A donor in a parabolic dot and a tilted magnetic field

The dot has frequency 2 along an axis at sin²θ = 0.36 to z, and 4 across it, and B = 0.5 lies along z. In effective atomic units and without spin, H = ½(p + A)² + 5.84x² + 8y² + 4.16z² − 5.76xz − 1/r, with A = (−0.25y, 0.25x, 0). Enclose E, the lowest level with even parity under inversion, in the 3D continuum.

Bounds, including intermediate ones, are rounded outwards (lower ones down, upper ones up). Gaps and percentages come from the printed numbers.

Expanded, H = H₀ − 1/r with H₀ = ½p² + 5.87125x² + 8.03125y² + 4.16z² − 5.76xz + 0.25L_z. Its normal modes have Ω⁶ − 36.25Ω⁴ + 386.08Ω² − 1024 = 0, or Ω = 1.993, 3.813 and 4.212. So its spectrum in the sector starts at E₀ ≈ 5.009.

By the diamagnetic inequality, 0.195(p + A)² − 1/r ≥ −0.5/0.39. The rest of H is at least 3.909, so E ≥ 2.626. Giving 0.195p² to the attraction puts its level n = 1 at −0.5/0.39. Then H₀ − 0.195p² has Ω⁶ − 22.16125Ω⁴ + 143.497Ω² − 230.644 = 0, or Ω = 1.550, 2.937 and 3.336, so it's at least 3.911. Together, E ≥ 2.628. From above, the trial function e^(−λr) with nℓ, m = 1s, 0 has ⟨H⟩ = 0.5λ² − λ + 18.0625/λ², and λ = 2.7 gives E ≤ 3.423.

To prove E ≥ ε, show that H − ε has no negative eigenvalue. For a share t of the kinetic energy, write H − ε = [t(p² + λ²)/2 − 1/r] + W. The bracket is diagonal in the Sturmians, which are Coulomb functions with the common exponent λ and ⟨1/r⟩ = 1. Its entries are tλn − 1, with n = radial nodes + ℓ + 1, so only the first few are negative. If W ≥ 0, then W ≥ WP(PWP)⁻¹PW for any projector P (Aronszajn), and with P on a few Sturmians that leaves a finite matrix. For one function φ, with w = ⟨s, Wφ⟩ on each Sturmian s, the determinant changes sign, so that one negative eigenvalue is lifted, if ⟨φ, Wφ⟩ + Σw²/(tλn − 1) < 0. Sturmians left out of a table have w = 0.

Take t = 0.251, λ = 3.5 and ε = 2.794. Then H₀ − 0.1255p² has Ω⁶ − 27.18263Ω⁴ + 216.4618Ω² − 428.5410 = 0, or Ω = 1.7206, 3.2746 and 3.6741, so it's at least 4.3346. That is at least ε + tλ²/2 = 4.331375, so W ≥ 0. For the single Sturmian φ with nℓ, m = 1s, 0, which L_z annihilates,
  Wφ = [2.6215/r − 8.919 + 5.87125x² + 8.03125y² + 4.16z² − 5.76xz]φ.
The table has each operator's element between s and φ at λ = 1. By scaling, w is their sum with the weights −8.919/3.5 ≈ −2.5483, 5.87125/3.5³ ≈ 0.13694, 8.03125/3.5³ ≈ 0.18732, 4.16/3.5³ ≈ 0.097026 and −5.76/3.5³ ≈ −0.13434, plus 2.6215 for s = φ.
s (nℓ, m) | overlap | x² | y² | z² | xz | w | tλn − 1 | w²/(tλn − 1)
1s, 0 | 1 | 1 | 1 | 1 | 0 | 0.4945 | −0.1215 | −2.013
2s, 0 | −√2/2 | −3√2/2 | −3√2/2 | −3√2/2 | 0 | 0.9082 | 0.757 | 1.090
3s, 0 | 0 | √3 | √3 | √3 | 0 | 0.7297 | 1.6355 | 0.3256
3d, 2 | 0 | 3/2 | −3/2 | 0 | 0 | −0.07557 | 1.6355 | 0.0035
3d, 1 | 0 | 0 | 0 | 0 | −3/2 | 0.2015 | 1.6355 | 0.02483
3d, 0 | 0 | −√6/2 | −√6/2 | √6 | 0 | −0.1595 | 1.6355 | 0.01556
3d, −1 | 0 | 0 | 0 | 0 | 3/2 | −0.2015 | 1.6355 | 0.02483
3d, −2 | 0 | 3/2 | −3/2 | 0 | 0 | −0.07557 | 1.6355 | 0.0035
4s, 0 | 0 | −1/2 | −1/2 | −1/2 | 0 | −0.2106 | 2.514 | 0.01764
4d, 2 | 0 | −√6/4 | √6/4 | 0 | 0 | 0.03085 | 2.514 | 3.8e-4
4d, 1 | 0 | 0 | 0 | 0 | √6/4 | −0.08227 | 2.514 | 0.0027
4d, 0 | 0 | 1/2 | 1/2 | −1 | 0 | 0.06510 | 2.514 | 0.0017
4d, −1 | 0 | 0 | 0 | 0 | −√6/4 | 0.08227 | 2.514 | 0.0027
4d, −2 | 0 | −√6/4 | √6/4 | 0 | 0 | 0.03085 | 2.514 | 3.8e-4
The last column and ⟨φ, Wφ⟩ = 0.4945 add up to −0.0052 < 0. That lifts the bracket's only negative entry, so E ≥ 2.794.

Now P takes all Sturmians with n ≤ N. The upper bound is Rayleigh–Ritz's in the same shells, with its own λ, and both are checked in interval arithmetic.
N | functions | λ | t | lower | upper | gap/binding | seconds, given λ
1 | 1 | 3.5 | 0.251 | 2.796 | 3.43 | 0.29 | 0.02
2 | 2 | 5 | 0.1457 | 2.804 | 3.03 | 0.10 | 0.03
3 | 8 | 4 | 0.2057 | 2.8182 | 2.897 | 0.036 | 0.03
5 | 29 | 4 | 0.2053 | 2.82210 | 2.8268 | 0.0022 | 0.06
7 | 72 | 6 | 0.1062 | 2.82245 | 2.82295 | 2.3e-4 | 0.1
10 | 190 | 6 | 0.1062 | 2.822737 | 2.8227687 | 1.5e-5 | 0.6
14 | 504 | 8 | 0.063 | 2.822765831 | 2.822765903 | 3.3e-8 | 0.9
With E₀ ≈ 5.0087393488, the binding energy obeys 2.185973445 ≤ E₀ − E ≤ 2.185973518, and relative gaps use its lower end. The earlier lower bounds fall short of the best upper one by 9.0% (diamagnetic inequality), 8.9% (shared kinetic energy) and 1.3% (one-function projection). For a host like GaN (mass 0.22, permittivity 9.5) the energy unit is 66.3 meV, so this level lies about 145 meV below E₀ at 63.0 T.

Keeping only the lowest angular momenta, at N = 10 and the same λ, with t searched afresh:
max ℓ | its weight in ψ at N = 14 (uncertified) | lower | upper
0 | 0.9831 | 2.817 | 2.93
2 | 0.0165 | 2.82236 | 2.8268
4 | 3.2e-4 | 2.82258 | 2.82290
6 | 7.1e-6 | 2.822720 | 2.8227725

The best Ritz function's moments (uncertified), with the first trial's in brackets, are ⟨1/r⟩ ≈ 2.40 (2.70), ⟨x²⟩ ≈ 0.127 (0.137), ⟨y²⟩ ≈ 0.104 (0.137), ⟨z²⟩ ≈ 0.145 (0.137), ⟨xz⟩ ≈ 0.0302 (0) and ⟨L_z⟩ ≈ −0.00132 (0).

Varying B:
B | E₀ | binding at least | at most
0.175 | 5.001 | 2.1845 | 2.1846
0.35 | 5.004 | 2.1851 | 2.1852
0.5 | 5.009 | 2.1859 | 2.1860
0.7 | 5.017 | 2.1875 | 2.1876

The sector's lowest level of H + gz² is concave in g, and its slope is the mean ⟨z²⟩. So the chords between lower bounds at ±g and E ≤ 2.822765903 enclose that mean.
g | lower at g | lower at −g | mean ≥ | ≤
0.6 | 2.906862440 | 2.732556009 | 0.140 | 0.151
0.06 | 2.831426369 | 2.814044687 | 0.1443 | 0.1454
0.006 | 2.823634588 | 2.821896468 | 0.14478 | 0.14491